Local energies for the spin-1 XXZ model on an open chain of four sites

The bonds ⟨ij⟩ are 1–2, 2–3, 3–4. H = Σ J [SᵢˣSⱼˣ + SᵢʸSⱼʸ + Δ SᵢᶻSⱼᶻ], in the sector whose total Sᶻ is N below its maximum. Enclose the lowest eigenvalue E₀ for
  (a) N = 2; J = 2; Δ = 3
  (b) N = 2; J = 2; Δ = −1/2

Bounds are rounded outwards (lower ones down, upper ones up). Percentages come from the rounded numbers as printed.

(a) Turn sites 1 and 3 by π about z, which reverses the sign of the transverse terms (Marshall). Label each site by its number m of steps down from Sᶻ = 1, and write each coefficient as ψ times the root of the product of the binomial coefficients C(2, m). No off-diagonal element is positive, so by Perron–Frobenius some ground state is nonnegative and has every symmetry. Up to the site permutation (1 4)(2 3), the amplitudes (with their weights) are ψ₁ on 2000 (2), ψ₂ on 1100 (8), ψ₃ on 1010 (8), ψ₄ on 1001 (4), ψ₅ on 0200 (2), ψ₆ on 0110 (4). The weight w counts the configurations that share an amplitude, times that product. H is symmetric for the squared norm Σ wψ², and ⟨H⟩ = Σ wψ(Hψ)/Σ wψ². On the amplitudes, H acts as
  (Hψ)₁ = 6ψ₁ − 4ψ₂
  (Hψ)₂ = −ψ₁ + 6ψ₂ − 2ψ₃ − ψ₅
  (Hψ)₃ = −2ψ₂ − 2ψ₄ − 2ψ₆
  (Hψ)₄ = −4ψ₃ + 6ψ₄
  (Hψ)₅ = −4ψ₂ − 6ψ₅ − 4ψ₆
  (Hψ)₆ = −4ψ₃ − 2ψ₅
The row sums are 2, 2, −6, 2, −14, −6, so E₀ ≥ −14 (Gershgorin).

For any positive ψ, the lowest level is a weighted average of the entry-by-entry ratios Hψ/ψ, as the overlap of ψ with that nonnegative ground state shows. So the least ratio is a lower bound (Barta), while ⟨H⟩ is an upper bound. ψ = (1, 1, 1, 1, 6, 2) gives Hψ = (2, −3, −8, 2, −48, −16), with ratios 2, −3, −8, 2, −8, −8. The least gives E₀ ≥ −8, and ⟨H⟩ = (4 − 24 − 64 + 8 − 576 − 128)/(2 + 8 + 8 + 4 + 72 + 16) = −78/11 ≤ −7.0909.

ψ = (1, 2, 3, 1, 20, 7) gives Hψ = (−2, −15, −20, −6, −156, −52), with ratios of about −2, −7.5, −6.67, −6, −7.8, −7.43. The least gives E₀ ≥ −39/5 = −7.8, and ⟨H⟩ = (−4 − 240 − 480 − 24 − 6240 − 1456)/(2 + 32 + 72 + 4 + 800 + 196) = −4222/553 ≤ −7.6347.

ψ = (3, 7, 9, 3, 74, 24) gives Hψ = (−10, −53, −68, −18, −568, −184), with ratios of about −3.33, −7.57, −7.56, −6, −7.68, −7.67. The least gives E₀ ≥ −284/37 ≥ −7.6757, and ⟨H⟩ = (−60 − 2968 − 4896 − 216 − 84064 − 17664)/(18 + 392 + 648 + 36 + 10952 + 2304) ≤ −7.6563.

Hence −7.6757 ≤ E₀ ≤ −7.6563, a gap of 1.2% of the trial energy's depth below the best unsymmetrized configuration (at −6). Numerically (uncertified) E₀ ≈ −7.6590, so the lower bound has 86% of the slack.

(b) Now
  (Hψ)₁ = −ψ₁ − 4ψ₂
  (Hψ)₂ = −ψ₁ − ψ₂ − 2ψ₃ − ψ₅
  (Hψ)₃ = −2ψ₂ − 2ψ₄ − 2ψ₆
  (Hψ)₄ = −4ψ₃ − ψ₄
  (Hψ)₅ = −4ψ₂ + ψ₅ − 4ψ₆
  (Hψ)₆ = −4ψ₃ − 2ψ₅
The row sums are −5, −5, −6, −5, −7, −6, so E₀ ≥ −7.

ψ = (3, 3, 4, 4, 4, 4) gives Hψ = (−15, −18, −22, −20, −24, −24), with ratios −5, −6, −5.5, −5, −6, −6. The least gives E₀ ≥ −6, and ⟨H⟩ = (−90 − 432 − 704 − 320 − 192 − 384)/(18 + 72 + 128 + 64 + 32 + 64) = −1061/189 ≤ −5.6137.

ψ = (11, 12, 14, 12, 17, 16) gives Hψ = (−59, −68, −80, −68, −95, −90), with ratios of about −5.36, −5.67, −5.71, −5.67, −5.59, −5.625. The least gives E₀ ≥ −40/7 ≥ −5.7143, and ⟨H⟩ = (−1298 − 6528 − 8960 − 3264 − 3230 − 5760)/(242 + 1152 + 1568 + 576 + 578 + 1024) = −1452/257 ≤ −5.6498.

ψ = (41, 47, 56, 48, 66, 63) gives Hψ = (−229, −266, −316, −272, −374, −356), with ratios of about −5.59, −5.66, −5.64, −5.67, −5.67, −5.65. The least gives E₀ ≥ −17/3 ≥ −5.6667, and ⟨H⟩ = (−18778 − 100016 − 141568 − 52224 − 49368 − 89712)/(3362 + 17672 + 25088 + 9216 + 8712 + 15876) ≤ −5.6510.

Hence −5.6667 ≤ E₀ ≤ −5.6510, a gap of 0.34% of the trial energy's depth below the best unsymmetrized configuration (at −1). Numerically E₀ ≈ −5.6511, so the lower bound has over 99% of the slack.